Certified correlations of the spin-½ Heisenberg chain of linked pentagons

Each cell n ∈ ℤ has spins aₙ, bₙ, cₙ, dₙ and fₙ of length ½ (ħ = 1), and

H = Σₙ [aₙ·bₙ + bₙ·dₙ + dₙ·fₙ + aₙ·cₙ + cₙ·fₙ + 2 fₙ·aₙ₊₁].

Bound the mean of O = fₙ·aₙ₊₁, averaged over n, in every ground state, and then other correlations.

Bounds, including those on probabilities, are rounded outwards (lower ones down, upper ones up). Widths and probabilities come from the printed bounds.

The spectrum of O runs from −0.75 to 0.25. A matrix-product state of bond dimension χ = 48 has energy at most U = −2.7201 per cell. A ground state of H is a trial state for H + tΣₙO, so if that operator's energy is at least L(t), then t⟨O⟩ ≥ L(t) − U.

For t = 2, that operator is the sum of the translates of

K = a₂·b₂ + b₂·d₂ + d₂·f₂ + a₂·c₂ + c₂·f₂ + 2 f₁·a₂ + 2 f₂·a₃.

The sectors of K begin at −4.0962 for total spin ½, −3.344 for 3/2, −0.646 for 5/2 and 2.25 for 7/2. So ⟨O⟩ ≥ (−4.097 + 2.7201)/2 ≥ −0.689.

For t = −2, take

K = a₁·b₁ + b₁·d₁ + d₁·f₁ + a₁·c₁ + c₁·f₁.

The cluster also holds a₂, which this operator leaves free but the sectors count. The sectors of K begin at −(3 + 2√5)/4 ≈ −1.86803 for total spin 0, −(3 + 2√5)/4 ≈ −1.86803 for 1, −0.559 for 2 and 1.25 for 3. So ⟨O⟩ ≤ (−1.869 + 2.7201)/(−2) ≤ −0.425.

Averaged over translations, any state's density matrix on the consecutive sites c₁, d₁, f₁, a₂, b₂, c₂, d₂, f₂, a₃, b₃, c₃ (written c₁…c₃) has equal marginals on its first and last six spins. Minimizing the energy over all such matrices, at round values of t picked with hindsight from the optimization below, gives:

t | L(t) | ⟨O⟩
−1 | −2.236 | ≤ −0.484
−0.5 | −2.474 | ≤ −0.492
−0.2 | −2.6314 | ≤ −0.443
0.5 | −3.037 | ≥ −0.634
1 | −3.351 | ≥ −0.631
2 | −4.017 | ≥ −0.649

With t optimized for each side, and shown rounded, the interval closes as follows. Each row rests on separate certificates, which are not printed. At infinite t, H drops out, which leaves a bound on O alone, such as an end of its spectrum. Widths are fractions of the operator's spectral range.

best cluster tried of each length, by L(0) | L(0) | best t (lower, upper) | ⟨O⟩ | width | time
a₁…a₂ | −3.205 | ∞, −2.0 | −0.75 to −0.426 | 32% | 0.05 s
f₁…a₃ | −2.826 | 2.4, −1.41 | −0.688 to −0.436 | 25% | 0.06 s
a₁…c₂ | −2.787 | 1.6, −1.09 | −0.665 to −0.451 | 21% | 0.1 s
c₁…a₃ | −2.781 | 1.486, −1.03 | −0.661 to −0.456 | 21% | 0.1 s
a₁…f₂ | −2.779 | 1.46, −1.0 | −0.661 to −0.458 | 20% | 0.4 s
c₁…c₃ | −2.743 | 0.76, −0.6067 | −0.629 to −0.495 | 13% | 2 s

Without any U, c₁…c₃ allows −0.75 to 0.25; with U = −1.511 (χ = 1), −0.75 to 0.179; with U = −2.428 (χ = 2), −0.741 to −0.279; with U = −2.688 (χ = 4), −0.660 to −0.453; with U = −2.7143 (χ = 8), −0.636 to −0.485.

The same method bounds other means. The last two columns, from the density matrix that gives L(0) and from the trial state, are uncertified.

operator | spectral range | proved on c₁…c₃ | width | at L(0) | trial state
aₙ·bₙ | 1 | −0.231 to −0.024 | 21% | −0.125 | −0.126
bₙ·dₙ | 1 | −0.738 to −0.625 | 11% | −0.705 | −0.704
aₙ·cₙ | 1 | −0.422 to −0.231 | 19% | −0.329 | −0.308
fₙ·aₙ₊₁ | 1 | −0.629 to −0.495 | 13% | −0.566 | −0.574
bₙ·cₙ | 1 | −0.118 to 0.092 | 21% | −0.007 | −0.007
dₙ·aₙ₊₁ | 1 | −0.003 to 0.157 | 16% | 0.084 | 0.087
aₙ·dₙ | 1 | 0.024 to 0.163 | 14% | 0.101 | 0.103
cₙ·aₙ₊₁ | 1 | 0.129 to 0.229 | 10% | 0.189 | 0.179
dₙ·bₙ₊₁ | 1 | −0.220 to 0.074 | 29% | −0.058 | −0.029

These averages over n have consequences. The spins bₙ and dₙ are entangled for at least some n, as −0.625 < −0.25, the limit for separable states, and form a singlet with mean probability 87.5 to 98.8%. The spins fₙ and aₙ₊₁ are entangled for at least some n, as −0.495 < −0.25, and form a singlet with mean probability 74.5 to 87.9%. The signs of ⟨bₙ·cₙ⟩, ⟨dₙ·aₙ₊₁⟩ and ⟨dₙ·bₙ₊₁⟩ stay open.